Barta's rule for spinless fermions on two tetrahedra that share a corner

The bonds ⟨ij⟩ are 1–2, 1–3, 1–4, 2–3, 2–4, 3–4, 4–5, 4–6, 4–7, 5–6, 5–7, 6–7. N fermions have H = Σ [V nᵢnⱼ − t(cᵢ†cⱼ + cⱼ†cᵢ)]. Does Barta's rule, that E₀ ≥ min Hψ/ψ for positive ψ, apply to the lowest level E₀ of the sector named? Enclose that level.
  (a) N = 2; t = −2 on 1–2, 1–3, 2–3, 5–6, 5–7, 6–7 and 3 elsewhere; V = −2 on 1–2, 1–3, 2–3, 5–6, 5–7, 6–7 and 4 elsewhere; even under the site swap (1 5)(2 6)(3 7) and odd under the site swap (1 5)(2 7)(3 6)
  (b) N = 2; t = −1; V = 1; even under the site swap (1 5)(2 6)(3 7) and odd under the site swap (1 5)(2 7)(3 6)
  (c) N = 2; t = −1; V = 6; even under the site swap (1 5)(2 6)(3 7) and odd under the site swap (1 5)(2 7)(3 6)

Bounds are rounded outwards (lower ones down, upper ones up).

(a) Label each site by its occupation, and order the creation operators by site. A symmetry relabels them, and reordering gives a sign. The amplitudes (with their weights) are ψ₁ on 1100000 (4), ψ₂ on 1000010 (4), ψ₃ on 0110000 (2), ψ₄ on 0101000 (4), ψ₅ on 0100001 (2). Configurations unrelated to these vanish in this sector. The weight w counts the configurations that share an amplitude, up to a sign. H is symmetric for the squared norm Σ wψ², and ⟨H⟩ = Σ wψ(Hψ)/Σ wψ². Now
  (Hψ)₁ = −4ψ₁ − 2ψ₃ + 3ψ₄
  (Hψ)₂ = −2ψ₂ + 3ψ₄ − 2ψ₅
  (Hψ)₃ = −4ψ₁ − 2ψ₃ − 6ψ₄
  (Hψ)₄ = 3ψ₁ + 3ψ₂ − 3ψ₃ + 2ψ₄ − 3ψ₅
  (Hψ)₅ = −4ψ₂ − 6ψ₄
The rule needs every off-diagonal element of H to be negative or zero. Around ψ₃ → ψ₁ → ψ₄ → ψ₃ the elements are −4, 3, −3. An odd number are positive, and changing the signs of amplitudes keeps the elements' product. So they cannot all be made negative, and the rule does not apply.

For an upper bound, ψ = (1, 0, 1, 0, 0) has Hψ = (−6, 0, −6, 0, 0) and ⟨H⟩ = (−24 − 12)/(4 + 2) = −6.

Making every off-diagonal element negative can only lower E₀, as replacing ψ by |ψ| shows, and then the rule holds. That matrix maps (8, 5, 11, 8, 7) to (−78, −48, −102, −77, −68), so E₀ ≥ −39/4 = −9.75. Completing squares keeps the signs:
  ⟨ψ|H + 6|ψ⟩ = 2(2ψ₁ − 2ψ₃ + 3ψ₄)² + (4/3)(−2ψ₂ − 3ψ₄ + 3ψ₅)² + 2(2ψ₂ + ψ₄)² + (8/3)ψ₂² ≥ 0,
so E₀ ≥ −6. The bounds meet, so E₀ = −6.

(b) Now
  (Hψ)₁ = −ψ₃ − ψ₄
  (Hψ)₂ = −ψ₂ − ψ₄ − ψ₅
  (Hψ)₃ = −2ψ₁ + ψ₃ + 2ψ₄
  (Hψ)₄ = −ψ₁ − ψ₂ + ψ₃ + ψ₅
  (Hψ)₅ = −2ψ₂ + 2ψ₄
Around ψ₃ → ψ₁ → ψ₄ → ψ₃ the elements are −2, −1, 1, so again the rule does not apply.

For an upper bound, ψ = (0, 1, 0, 0, 1) has Hψ = (0, −2, 0, 0, −2) and ⟨H⟩ = (−8 − 4)/(4 + 2) = −2.

With its off-diagonal elements made negative, H maps (5, 8, 7, 9, 10) to (−16, −27, −21, −30, −34), so E₀ ≥ −17/5 = −3.4. Better,
  ⟨ψ|H + 2|ψ⟩ = 4(ψ₂ − ψ₄ − ψ₅)² + 4(−ψ₁ + ψ₃ + ψ₄)² + 4ψ₁² + 2ψ₃² ≥ 0,
so E₀ ≥ −2. The bounds meet, so E₀ = −2.

(c) Now
  (Hψ)₁ = 5ψ₁ − ψ₃ − ψ₄
  (Hψ)₂ = −ψ₂ − ψ₄ − ψ₅
  (Hψ)₃ = −2ψ₁ + 6ψ₃ + 2ψ₄
  (Hψ)₄ = −ψ₁ − ψ₂ + ψ₃ + 5ψ₄ + ψ₅
  (Hψ)₅ = −2ψ₂ + 2ψ₄
Around ψ₃ → ψ₁ → ψ₄ → ψ₃ the elements are −2, −1, 1, so again the rule does not apply.

For an upper bound, ψ = (0, 1, 0, 0, 1) has Hψ = (0, −2, 0, 0, −2) and ⟨H⟩ = (−8 − 4)/(4 + 2) = −2.

With its off-diagonal elements made negative, H maps (1, 9, 1, 3, 10) to (1, −22, −2, −6, −24), so E₀ ≥ −22/9 ≥ −2.4445. Better,
  ⟨ψ|H + 2|ψ⟩ = 4(ψ₂ − ψ₄ − ψ₅)² + (−ψ₁ + 4ψ₃ + ψ₄)² + (1/3)(9ψ₁ − ψ₄)² + (68/3)ψ₄² ≥ 0,
so E₀ ≥ −2. The bounds meet, so E₀ = −2.